Free energy of the spin-½ transverse-field Ising ferromagnet on the bilayer kagome lattice with two types of bond at T = 4

The infinite bilayer kagome lattice has sites A to F in each cell (x,y). With a bare letter meaning cell 0, the bonds of type 1 are the translates of A–C, A–C(−1,0), A–E, A–E(0,−1), B–D, B–D(−1,0), B–F, B–F(0,−1), C–E, C–E(1,−1), D–F and D–F(1,−1); those of type 2 are the translates of A–B, C–D and E–F. Each site has Pauli matrices X, Y, Z, and H is the sum of −XᵢXⱼ over bonds of type 1, −2 XᵢXⱼ over bonds of type 2 and −2 Zᵢ over sites. Bound f = −T ln tr e^(−H/T) per site.

Bounds are rounded outwards (lower ones down, upper ones up). Gaps and their scale Δ come from the printed numbers, and Δ is rounded up.

Cover the lattice with copies of a tile of N sites. The product of their Gibbs states gives Nf ≤ −T ln tr e^(−H_tile/T) + ⟨cut bonds⟩ (Gibbs–Bogoliubov). For a lower bound, put bonds related by H's symmetries in one class, and divide each coupling in the tile by the share of its class that the tiles keep. H is then the mean of that tiling's symmetric images, and as f is concave in H, Nf is at least the scaled tile's free energy.

The tile 1 = A, 2 = B, 3 = C, 4 = D, 5 = E, 6 = F has the trace e^(3.83) + e^(3.73) + e^(2.63) + 2e^(2.44) + e^(2.15) + … ≈ 225.3, and the cut bonds average zero, so f ≤ −3.6116. Scaling 1–3, 2–4, 1–5, 3–5, 2–6, 4–6 by 2 makes the trace e^(5.02) + e^(5.00) + e^(2.99) + e^(2.81) + 2e^(2.39) + … ≈ 471.1, so f ≥ −4.1034.

Now order the sites by y, then x, then letter. Give each a shield, a few earlier sites, and let h be its bonds to earlier sites plus its field. By strong subadditivity, f is at least the mean over sites of ⟨h⟩ − T[S(site and shield) − S(shield)]. Each term alone is at least −T ln λmax(R), where R is e^(−h/T) traced over the site.
A has the earlier neighbours C(−1,0), E(0,−1), and R has eigenvalues 2.255 (×2), 2.521 (×2). Its shield then grows by D(−1,0), F(0,−1).
B has the earlier neighbours A, D(−1,0), F(0,−1), and R has eigenvalues 2.255 (×2), 2.521 (×4), 3.386 (×2). Its shield then grows by F(1,−1).
C has the earlier neighbours A, E(1,−1), and R has eigenvalues 2.255 (×2), 2.521 (×2). Its shield then grows by B, F(1,−1).
D has the earlier neighbours C, B, F(1,−1), and R has eigenvalues 2.255 (×2), 2.521 (×4), 3.386 (×2). Its shield then grows by A.
E has the earlier neighbours C, A, and R has eigenvalues 2.255 (×2), 2.521 (×2). Its shield then grows by D, B.
F has the earlier neighbours E, D, B, and R has eigenvalues 2.255 (×2), 2.521 (×4), 3.386 (×2). Its shield then grows by F(−1,0).
So −(2/3) ln(2.521 × 3.386 × 2.521 × 3.386 × 2.521 × 3.386) gives f ≥ −4.29. The Markov entropy decomposition instead minimizes that mean over density matrices that agree wherever their images under H's symmetries overlap, with shields grown to k sites. Its gap to the best tiling's f ≤ −3.6116 is given relative to Δ = 1.08, the most that the best lower bound lets f lie below −T ln 2.
k | unknown averages | f ≥ | gap/Δ | time
2 | 68 | −4.0041 | 36% | 0.3 s
3 | 106 | −3.8753 | 24% | 0.3 s
4 | 646 | −3.8478 | 22% | 3 s

These are some uncertified averages in the density matrices that attain those bounds, with a dash where none of them holds the sites.
average | k = 2 | k = 3 | k = 4
⟨XX⟩ on A, C | 0.506 | 0.460 | 0.448
⟨XX⟩ on A, B | 0.581 | 0.570 | 0.576
⟨Z⟩ on A | 0.345 | 0.361 | 0.360
⟨XX⟩ on A, D(−1,0) | 0.724 | 0.450 | 0.432
⟨XX⟩ on A, E(1,−1) | 0.884 | 0.858 | 0.579
⟨XX⟩ on E(1,−1), B | – | 0.619 | 0.832

With translations as the only lattice symmetry, k = 3 gives −3.9978. For comparison, the high-temperature series −T ln 2 − 4T⁻¹ − (2/3)T⁻² + (7/2)T⁻³ is no bound. It is set beside the bounds on f here.
T | k = 3 ≥ | tiles ≤ | series
16 | −11.358 | −11.309 | −11.342
8 | −6.087 | −5.980 | −6.049
4 | −3.876 | −3.611 | −3.760
2 | −3.370 | −2.820 | −3.115
1 | −3.340 | −2.641 | −1.860